Anisotropic chiral Rabi model with a Stark term: lowest level of a sector

A doublet (σz = ±1, σ₊ = σ₋† = |↑⟩⟨↓|) couples to untruncated oscillators a and b. In units of a's quantum,
H = a†a + b†b + 2.5σz − 0.1σz a†a + 0.2(aσ₊ + a†σ₋) + 1.5(b†σ₊ + bσ₋).
Enclose the lowest energy E among the states that H connects to |0,1,↓⟩ (no quanta in a, one in b).

Bounds are rounded outwards (lower ones down, upper ones up). Gaps, misses and percentage errors come from the printed numbers.

aσ₊ annihilates |0,1,↓⟩, and b†σ₊ and a†σ₋ alternately generate |0,1,↓⟩, |0,2,↑⟩, |1,2,↓⟩, |1,3,↑⟩, |2,3,↓⟩, …. In this chain d(n) = ⟨n|H|n⟩ and β(n) = ⟨n−1|H|n⟩², counting sites from 0.
|j,j+1,↓⟩: d(2j) = j + (j+1) − 2.5 + 0.1j = 2.1j − 1.5, β(2j) = 0.04j.
|j,j+2,↑⟩: d(2j+1) = j + (j+2) + 2.5 − 0.1j = 1.9j + 4.5, β(2j+1) = 2.25(j+2).
Thus d = −1.5, 4.5, 0.6, 6.4, 2.7, 8.3, 4.8, 10.2, … and β = 0, 4.5, 0.04, 6.75, 0.08, 9, 0.12, 11.25, ….

For any weight q > 0, a link can lower the energy by at most qψ(n)² + (β/q)ψ(n−1)², by a completed square. So H ≥ diag R, with R(n) = d(n) − q(n) − β(n+1)/q(n+1) and q(0) = 0. The weights q(2j) = j and q(2j+1) = 1.5(j+2) give
R(2j) = 2.1j − 1.5 − j − 1.5 = 1.1j − 3,
R(2j+1) = 1.9j + 4.5 − 1.5(j+2) − 0.04 = 0.4j + 1.46.
So R = −3, 1.46, −1.9, 1.86, −0.8, … and E ≥ R(0) = −3.

Now keep sites 0 to 3 exact. For the tail, q(2j) = 1.25j and q(2j+1) = 1.5(j+2) give
R(2j) = 2.1j − 1.5 − 1.25j − 1.5 = 0.85j − 3,
R(2j+1) = 1.9j + 4.5 − 1.5(j+2) − 0.032 = 0.4j + 1.468.
Beyond site 3, R(n) ≥ R(4) = −1.3 ≥ x = −2.178, so there the pivots of H − x, eliminated inwards by p(n) = d(n) − x − β(n+1)/p(n+1), are at least q(n). From q(4) = 2.5, rounding down:
p(3): 8.578 − 0.08/2.5 → 8.546
p(2): 2.778 − 6.75/8.546 → 1.988
p(1): 6.678 − 0.04/1.988 → 6.657
p(0): 0.678 − 4.5/6.657 → 0.002
All are positive, so E ≥ −2.178. The state ψ = (100, −32, 3, −1) has Σψ² = 11034 and Σdψ² = −15000 + 4608 + 5.4 + 6.4 = −10380.2, and the links subtract 2(3200√4.5 + 96√0.04 + 3√6.75) ≥ 13630, so ⟨H⟩ ≤ (−10380.2 − 13630)/11034 ≤ −2.176.

The coupling lowers the level by S = d(0) − E ≈ 0.676. Each row is a separate certificate, whose pivots keep more digits than the worked ones.
last site kept | lower (pivots) | upper (chain cut there) | gap/S | time
1 | −2.1772 | −2.1742 | 0.0044 | 2 ms
2 | −2.1772 | −2.1755 | 0.0025 | 4 ms
3 | −2.1760872 | −2.1760843 | 4.3e-6 | 3 ms
4 | −2.17608642 | −2.17608578 | 9.5e-7 | 3 ms
5 | −2.1760860914 | −2.1760860902 | 1.8e-9 | 3 ms

The bound −3 misses by 122% of S, of which 50% is ⟨R⟩ − R(0) and 50% the dropped squares. Uncertified, ⟨a†a⟩ ≈ 0.00102, ⟨b†b⟩ ≈ 1.09 and ⟨σz⟩ ≈ −0.816.

Second-order perturbation theory about site 0 gives −1.5 − 4.5/6 ≈ −2.2500, which is too low by 11% of S. Fourth order adds (4.5/6²)(4.5/6 − 0.04/2.1) ≈ 0.0914, and the sum, −2.1586, is too high by 2.6% of S.

With the couplings scaled by λ, new round weights, and the miss and S taken from each row's upper bound:
λ | bound from the least R | E | its miss/S
0.25 | −1.5938 | [−1.5466, −1.5465] | 102%
0.5 | −1.875 | [−1.683, −1.682] | 106%
1.5 | −4.88 | [−2.89, −2.88] | 145%
2 | −7.13 | [−3.72, −3.71] | 155%
3 | −15.00 | [−5.64, −5.63] | 227%